Relaxation of a shock in a biased exclusion process with up to 2 particles a site

A particle hops from a site with a to a neighbour with b at rate u(a)v(b) times 25/26 to the right and 1/26 to the left, where u(1…2) = 1, 1 and v(0…1) = 1, 1. Detailed balance makes minus the generator similar to a symmetric H = Σhᵢ on the infinite chain. Bound Δ, the infimum of its positive spectrum over finite changes to the empty chain, the full chain and the kink that is empty on the left and full on the right.

All bounds are rounded outwards (lower ones down, upper ones up). The percentage width comes from the printed bounds, as does the percentage after “more than”, which is rounded up.

By occupations, minus the generator has these nonzero blocks on one bond:
01 10 (and 1 more with this spectrum): [[1,−1], [−25,25]]/26, eigenvalues 0, 1
02 11 20: [[1,−1,0], [−25,26,−1], [0,−25,25]]/26, eigenvalues 0, 21/26, 31/26
The largest eigenvalue of any block is at most 31/26. The slowest blocks on two bonds are
001 010 100 (and 1 more with this spectrum): [[1,−1,0], [−25,26,−1], [0,−25,25]]/26, eigenvalues 0, 21/26, 31/26
002 011 020 101 110 200 (and 1 more with this spectrum): [[1,−1,0,0,0,0], [−25,27,−1,−1,0,0], [0,−25,26,0,−1,0], [0,−25,0,26,−1,0], [0,0,−25,−25,51,−1], [0,0,0,0,−25,25]]/26, characteristic polynomial x(x − 1)(338x² − 676x + 313)(338x² − 1014x + 651), eigenvalues 0, (26 − 5√2)/26, (39 − √219)/26, 1, (26 + 5√2)/26, …
012 021 102 111 120 201 210: [[2,−1,−1,0,0,0,0], [−25,26,0,−1,0,0,0], [−25,0,26,−1,0,0,0], [0,−25,−25,52,−1,−1,0], [0,0,0,−25,26,0,−1], [0,0,0,−25,0,26,−1], [0,0,0,0,−25,−25,50]]/26, eigenvalues 0, 0.845, 1 (×2), 1.03, 1.97, …

Upper bounds. A lone particle or hole has the band w(1 − (5/13)cos k), with w = 1, so Δ ≤ 8/13. A kink's sector has exactly one zero mode, so by min–max the second level of any truncation is at least Δ. The configurations …0022…, …001122…, …0010122…, …002022…, …0012122… give [[1,−1,0,0,0], [−25,28,−1,−1,−1], [0,−25,28,0,0], [0,−25,0,27,0], [0,−25,0,0,28]]/26, whose lowest level is about 0.000421 and whose second is at most 0.761. A droplet, a few particles in the empty chain or holes in the full one, has no zero mode, so its first level counts. It is taken up to translation, at k = 0. Keeping more and more configurations, and leaving out sectors that repeat a last bound:
sector of | configurations kept | Δ ≤ | seconds, including any abandoned larger truncations
…0022… | 5, 19, 147 | 0.761, 0.631, 0.6097 | 0.7
…00122… | 6, 22, 164 | 0.847, 0.701, 0.641 | 0.7
…00200… | 3, 5, 9, 15, 31 | 0.855, 0.853, 0.853, 0.853, 0.853 | 0.04
…002100… | 8, 19, 53, 134, 526 | 0.927, 0.924, 0.924, 0.924, 0.924 | 1

Lower bounds. Let εₘ be the least nonzero level of m consecutive terms with open ends. Terms more than 1 apart commute, so their products are ≥ 0, and ‖h‖ ≤ 31/26. Squaring the block and adding its translates, as Knabe did, then gives Δ ≥ (mεₘ − 31/26)/(m − 1). Gosset and Mozgunov's weights j(m + 1 − j) on the terms give (28/27)(ε₆ − 93/728) at m = 6. More flexibly, a semidefinite program makes Σᵢⱼhᵢhⱼ/(m − |i − j|) − γΣhᵢ/m + Y⊗1 − 1⊗Y ≥ 0 on the block, where Y acts on the excited states of m − 1 terms, within each class of strings that they connect. Over all translates Y cancels and only distant products are missing, so H² ≥ γH and Δ ≥ γ.
m | largest matrix | εₘ ≥ | particles in it | Knabe | Gosset–Mozgunov | unknowns in Y | γ | seconds
2 | 7 | 0.7280 | 2 | 0.263 | 0.263 | 5 | 0.6043 | 0.03
3 | 19 | 0.6723 | 4 | 0.412 | 0.436 | 57 | 0.6067 | 0.07
4 | 51 | 0.6500 | 4 | 0.469 | 0.489 | 513 | 0.6074 | 0.3
5 | 141 | 0.6340 | 6 | 0.494 | 0.507 | 4355 | 0.6075 | 20
6 | 393 | 0.6263 | 6 | 0.513 | 0.517 | – | not run | 0.5

What mattered at m = 4. Each version of that inequality is limited by a worst block state (uncertified), whose products at distance 0, 1, … add up to about the best γ, in units of its energy. With Y = 0 it has 12, 38, 38, 12% of its energy on successive terms (averaged over degenerate states), whereas Y forces equal shares.
version | % of its energy in the leading parts of h, by particles n on the bond | products by distance | γ
Y = 0 | n = 2: 48.8, n = 1: 25.6, n = 3: 25.6 | 0.931, −0.371, 0.001, ≈0 | 0.560
no products beyond distance 1 | n = 1: 36.5, n = 3: 36.5, n = 2: 27.0 | 0.959, −0.353 | 0.6059
full | n = 1: 37.4, n = 3: 37.4, n = 2: 25.2 | 0.962, −0.354, 0.0003, ≈0 | 0.6074

So 0.6075 ≤ Δ ≤ 0.6097, a width of 0.36% of the upper bound. No kink or droplet has a positive level more than 1.3% below the lower of the lone particle's and hole's bands.